Electrons at fillings 1/6, 1/3 and 1/2 of graphene's N = 3 Landau level, above a metal gate

Spin-polarized electrons on the infinite plane are confined to graphene's N = 3 Landau level, with ν particles per flux quantum. Lengths are in magnetic lengths ℓ, and energies in e²/ℓ. A metal plane at distance 5 gives each charge an opposite image. The pair potential is v(r) = 1/r − 1/√(r² + 100), with transform v̂(k) = 2π(1 − exp(−10k))/k. The level's form factor is F = 1 − (5/4)x + (1/4)x² − (1/96)x³, with x = k². We bound ε, the least interaction energy per particle less the uniform mean field, in this projected model.

Bounds are rounded outwards: lower ones and their terms down, and upper ones (the trial states' energies) up. Gaps and percentages come from the printed numbers.

The guiding centres Rⱼ have a structure factor s = ⟨|Σⱼ exp(ik·Rⱼ)|²⟩/N ≥ 0, averaged over angles and without the mean density's peak. Write x = k² and [f] = ∫s f exp(−x/2) dx. A particle has on average aₘ = 2ν − 2(−1)ᵐ + [Lₘ] ≥ 0 partners of relative angular momentum m, with Laguerre's Lₘ(x). The statistics make aₘ = 0 for even m. With U = (1 − (5/4)x + (1/4)x² − (1/96)x³)² v̂/(4π), ε = ε₀ + [U]/2, where ε₀ = −½∫U exp(−x/2) dx = −0.26782, rounded down. Since s ≥ 0, any W ≤ U has [W] ≤ [U]. A certificate is a W whose moment the constraints bound from below. Interval arithmetic proves each inequality for all x > 0.

Those are the pair constraints. For three-fermion operators O, ⟨O†O + OO†⟩ ≥ 0 gives matrix conditions on the same unknowns. T2 is for a pair with odd m and a hole with angular momentum j about it, up to some m + j. Its diagonal is aₘ/4 + [ψ] ≥ 1, where ψ = 2(i!/(i + l)!) xˡ Lᵢ⁽ˡ⁾(x)² exp(−x/2), i = min(m, j) and l = |m − j|. T1 is for three particles, up to some total angular momentum, and starts with 3a₁ + a₃ ≥ 16 − 16/(3ν).

ν = 1/6.
W = 0.0738L₀ + 0.0275L₂ + 0.0203L₃ + 0.0394L₄ + 0.0375L₅ + 0.0204L₆ + 0.0048L₇ = 0.2237 − 0.617x + 1.1066x²/2 − 1.1289x³/6 + 0.7009x⁴/24 − 0.2607x⁵/120 + 0.054x⁶/720 − 0.0048x⁷/5040 ≤ U

x | 0.5 | 1.1 | 2 | 4.2 | 7 | 9.9 | 15
U | 0.1344 | 0.0036 | 0.1203 | 0.0913 | 0.1624 | 1.450 | 1.443
W | 0.0318 | 0.0035 | 0.1001 | 0.0908 | 0.1263 | 1.448 | 0.7474

So [W] = 0.197 − 0.4474ν + 0.0203a₃ + 0.0375a₅ + 0.0048a₇, and ε ≥ −0.26782 + 0.06121 = −0.20661.

ν = 1/3. Use T2 for m = 3 and j = 2, with ψ = (2/3)x(3 − 3x + (1/2)x²)² exp(−x/2). The optimum with pair constraints alone violates it, with a₃/4 + [ψ] = 0.846.
W = 0.05189L₀ + 0.01763L₂ + 0.0181375L₃ + 0.03038L₄ + 0.02493L₅ + 0.01223L₆ + 0.00123L₇ + 0.02615ψ = 0.1564275 − 0.4178325x + 0.7129025x²/2 − 0.6766075x³/6 + 0.38153x⁴/24 − 0.12414x⁵/120 + 0.02084x⁶/720 − 0.00123x⁷/5040 + 0.02615ψ ≤ U

x | 0.5 | 1 | 2 | 5 | 8.8 | 15
U | 0.1344 | 0.0001 | 0.1203 | 0.0204 | 0.8619 | 1.443
W | 0.0414 | −0.0002 | 0.0803 | 0.0204 | 0.8617 | 1.432

So [W] = 0.161815 − 0.312855ν + 0.0116a₃ + 0.02493a₅ + 0.00123a₇ + 0.02615(a₃/4 + [ψ] − 1), and ε ≥ −0.26782 + 0.02876 = −0.23906.

ν = 1/2. Use T2 for m = 5 and j = 1, with ψ = (1/60)x⁴(5 − x)² exp(−x/2). The optimum with pair constraints alone violates it, with a₅/4 + [ψ] = 0.637.
W = 0.0043L₀ + 0.0014L₂ + 0.0072L₄ + 0.0088L₅ + 0.0049L₆ + 0.0001L₇ + 0.0352ψ = 0.0267 − 0.1057x + 0.2082x²/2 − 0.2183x³/6 + 0.1282x⁴/24 − 0.0403x⁵/120 + 0.0056x⁶/720 − 0.0001x⁷/5040 + 0.0352ψ ≤ U

x | 0.5 | 1 | 2 | 4 | 7.4 | 10 | 16.3
U | 0.1344 | 0.0001 | 0.1203 | 0.1111 | 0.2731 | 1.503 | 0.4640
W | −0.0038 | −0.0006 | 0.0469 | 0.0164 | 0.2709 | 1.397 | 0.3839

So [W] = 0.053 − 0.0534ν + 0.0001a₇ + 0.0352(a₅/4 + [ψ] − 1), and ε ≥ −0.26782 + 0.01315 = −0.25467.

Upper bounds come from Hartree–Fock states. Uniform occupation gives νε₀, and each density wave adds its direct energy less its exchange. One crystal that converged poorly is left out.

State | ν = 1/6 | ν = 1/3 | ν = 1/2
uniform occupation | −0.0446 | −0.0892 | −0.1339
stripes | −0.1586 (period 6.5) | −0.1992 (period 6.6) | −0.2208 (period 6.7)
triangular Wigner crystal | −0.1805 | −0.1665 | −0.1982
triangular crystal of 2-particle bubbles | −0.1671 | −0.2003 | −0.1990
triangular crystal of 3-particle bubbles | −0.1118 | −0.2080 | −0.2149
triangular crystal of 4-particle bubbles | – | −0.1894 | −0.2179
triangular crystal of 5-particle bubbles | – | −0.1605 | −0.2131

Optimized lower bounds follow, first from the pair constraints up to a given m, and last with one group of them left out.

Constraints | ν = 1/6 | ν = 1/3 | ν = 1/2 | Time
s ≥ 0 alone | −0.2679 | −0.2679 | −0.2679 | –
m ≤ 1 | −0.2679 | −0.2679 | −0.2679 | 0.09 s
m ≤ 3 | −0.2679 | −0.2679 | −0.2679 | 0.1 s
m ≤ 5 | −0.2466 | −0.2584 | −0.2658 | 0.08 s
m ≤ 7 | −0.2063 | −0.2408 | −0.2596 | 0.1 s
m ≤ 11 | −0.2028 | −0.2407 | −0.2581 | 0.1 s
m ≤ 15 | −0.2028 | −0.2406 | −0.2581 | 0.1 s
m ≤ 19 | −0.2026 | −0.2406 | −0.2581 | 0.1 s
pairs and T1 to 15 | −0.2026 | −0.2406 | −0.2419 | 0.2 s
pairs and T2 to 4 | −0.2026 | −0.2377 | −0.2571 | 0.1 s
pairs and T2 to 10 | −0.2023 | −0.2312 | −0.2438 | 0.4 s
pairs and T1 to 15 and T2 to 16 | −0.2016 | −0.2306 | −0.2399 | 1.7 s
m ≤ 19 without the statistics' zeros | −0.2026 | −0.2406 | −0.2588 | –
m ≤ 19 without aₘ ≥ 0 | −0.2661 | −0.2665 | −0.2668 | –

With gaps relative to the best trial state's gain over uniform occupation:
At ν = 1/6, −0.2016 ≤ ε ≤ −0.1805 (16%); T1 and T2 close 4.5% of the gap that pairs leave.
At ν = 1/3, −0.2306 ≤ ε ≤ −0.2080 (19%); T1 and T2 close 31% of the gap that pairs leave.
At ν = 1/2, −0.2399 ≤ ε ≤ −0.2208 (22%); T1 and T2 close 49% of the gap that pairs leave.

The first amplitudes at the relaxations' optima are uncertified, and 0 means under 0.0005.

m | 1 | 3 | 5 | 7
pseudopotential Vₘ | 0.256 | 0.220 | 0.195 | 0.129
ν = 1/6: aₘ with pair constraints | 0.06 | 0 | 0 | 0
with T1 and T2 | 0.08 | 0 | 0 | 0
in the best trial state | 0.003 | 0.05 | 0.28 | 0.81
ν = 1/3: aₘ with pair constraints | 1.61 | 0 | 0 | 0
with T1 and T2 | 1.37 | 0.33 | 0 | 1.67
in the best trial state | 1.51 | 0.60 | 0.45 | 0.94
ν = 1/2: aₘ with pair constraints | 2.26 | 1.12 | 0 | 3.30
with T1 and T2 | 1.96 | 1.28 | 0.90 | 2.83
in the best trial state | 2.10 | 1.34 | 1.45 | 1.77